The order of 3 forms of C₂H₂N₂O, by two-sided energy bounds

A. 1,3,4-Oxadiazole, C₂H₂N₂O, is the planar ring O–CH–N–N–CH, numbered 1 to 5 in that order. The ring atoms lie on a circle in the yz plane, with z pointing from its centre to O1 and numbers increasing from +z towards +y, and outside bonds are radial. Its bonds, and their symmetric copies, are O1–C2 = 1.34, C2–N3 = 1.30, N3–N4 = 1.38 and C–H = 1.09 Å. Its state is the lowest ¹A₁ in C₂v, from π₁² π₂² π₃².
B. Furazan, C₂H₂N₂O, is the planar ring O–N–CH–CH–N, numbered 1 to 5 in that order. The ring atoms lie on a circle in the yz plane, with z pointing from its centre to O1 and numbers increasing from +z towards +y, and outside bonds are radial. Its bonds, and their symmetric copies, are O1–N2 = 1.36, N2–C3 = 1.30, C3–C4 = 1.44 and C–H = 1.09 Å. Its state is the lowest ¹A₁ in C₂v, from π₁² π₂² π₃².
C. 1,2,4-Oxadiazole, C₂H₂N₂O, is the planar ring O–N–CH–N–CH, numbered 1 to 5 in that order. The ring atoms lie on a circle in the yz plane, with z pointing from its centre to O1 and numbers increasing from +z towards +y, and outside bonds are radial. It has O1–N2 = 1.37, N2–C3 = 1.31, C3–N4 = 1.37, N4–C5 = 1.29, C5–O1 = 1.34 and C–H = 1.09 Å. Its state is the lowest ¹A′ in Cs, from π₁² π₂² π₃².

At each geometry Ĥ is the Coulomb Hamiltonian of 6 π electrons (30 more are frozen) in 5 orbitals: the highest occupied π orbitals of restricted Hartree–Fock in cc-pVDZ, and the virtual combinations that complete the STO-3G π space by largest overlap. Its rounded integrals define a finite-basis problem, not the continuum one. Bound the energy differences, in mEh, from k Lanczos steps on each Hartree–Fock (HF) determinant. Bounds are rounded outwards. Widths are taken from the printed bounds; other table entries, intermediate steps and diagnostics use unrounded values.

As exceptions, Ritz differences, bounds on differences and percentages based on them come from bounds that are already rounded. The percentage after “at least” is rounded down.

Count each spectrum from its own HF energy (−260.625 Eh for A), so that the first Lanczos element is a₁ = 0. Later diagonal elements are a_k, and off-diagonal ones b_k. β is the second level rounded down, proved by an untimed Cholesky factorization of the whole matrix with its lowest state lifted. Percentages are the largest uncertified weights of excitations.
form | HF energy | states | second level | β | largest part of b₁² | b₁ | a₂ | b₂
A | 0 | 28 | 34% π₂ → π₄ | 286 | 24% π₂ π₃ → π₄ π₅ | 223.52 | 904.96 | 357.69
B | 63.07794 | 28 | 46% π₂ → π₄ | 251 | 23% π₂ π₃ → π₄ π₅ | 223.58 | 850.09 | 357.33
C | 15.80874 | 50 | 44% π₂ → π₄ | 274 | 19% π₂ π₃ → π₄ π₅ | 218.67 | 913.36 | 365.91

The lowest Ritz value U is an upper bound, and Temple's U − σ²/(β − U) a lower one. Lehmann's, the best from the same moments, is the lowest level after adding the diagonal element that makes β an eigenvalue. Take k = 2. For A, U = 904.96/2 − √(904.96²/4 + 223.52²) ≈ −52.20, with the residual σ = 357.69×52.20/√(223.52² + 52.20²) = 81.34, so Temple gives −52.20 − 81.34²/338.20 ≈ −71.8. Lehmann's extra element is 286 + 357.69²/(904.96 − 286 + 223.52²/286) = 447.2, which gives −68.9. For C, U = 913.36/2 − √(913.36²/4 + 218.67²) ≈ −49.65, with the residual σ = 365.91×49.65/√(218.67² + 49.65²) = 81.02, so Temple gives −49.65 − 81.02²/323.65 ≈ −70.0. Lehmann's extra element is 274 + 365.91²/(913.36 − 274 + 218.67²/274) = 438.5, which gives −66.9.

To enclose the difference between C and A (uncertified, 17.53), start from that of the HF energies, add a bound on the first one's correlation energy, and subtract the opposite bound on the second's. The correlation energies shown use Lehmann's bound:
k | ms | correlation, A | correlation, C | Ritz difference (no bound) | Temple | Lehmann | width/difference
1 | 0.2 | [−174.7, 0] | [−174.6, 0] | 15.8 | [−158.8, 190.6] | [−158.8, 190.6] | 20
2 | 0.4 | [−68.9, −52.1] | [−66.9, −49.6] | 18.3 | [−2.1, 38.1] | [1.0, 35.2] | 2.0
3 | 0.5 | [−59.0, −56.6] | [−57.8, −54.3] | 18.11 | [13.3, 21.1] | [14.6, 20.6] | 0.34
4 | 0.7 | [−57.70, −57.27] | [−56.10, −55.38] | 17.70 | [16.66, 18.28] | [16.97, 18.13] | 0.066
6 | 0.9 | [−57.474, −57.463] | [−55.760, −55.724] | 17.55 | [17.479, 17.563] | [17.511, 17.559] | 0.0027

Against the uncertified −57.469 and −55.745, the printed upper bounds at k = 4 are off by 0.199 and 0.365, which cancel to 0.166 in their difference. In the enclosure they add, along with Lehmann's 0.231 and 0.355, to 1.15 before its own rounding. The first row to prove that C lies above A is k = 2. Correlation within this space raises the difference by at least 10%.

form | largest weights (uncertified) | correlation, k = 6 | above A | kJ/mol | CCSD(T), kJ/mol
A | 93% RHF and 2.0% π₂ π₃ → π₄ π₅ | [−57.474, −57.463] | 0 | 0 | 0
B | 92% RHF and 2.5% π₃² → π₄² | [−61.860, −61.842] | [58.680, 58.710] | [154.06, 154.15] | 119.4
C | 93% RHF and 2.0% π₃² → π₄² | [−55.760, −55.724] | [17.511, 17.559] | [45.97, 46.11] | 32

The last column, uncertified, correlates the valence electrons in all of cc-pVDZ. It puts C 30% below the middle of its interval, an effect of the small space that the bounds do not cover.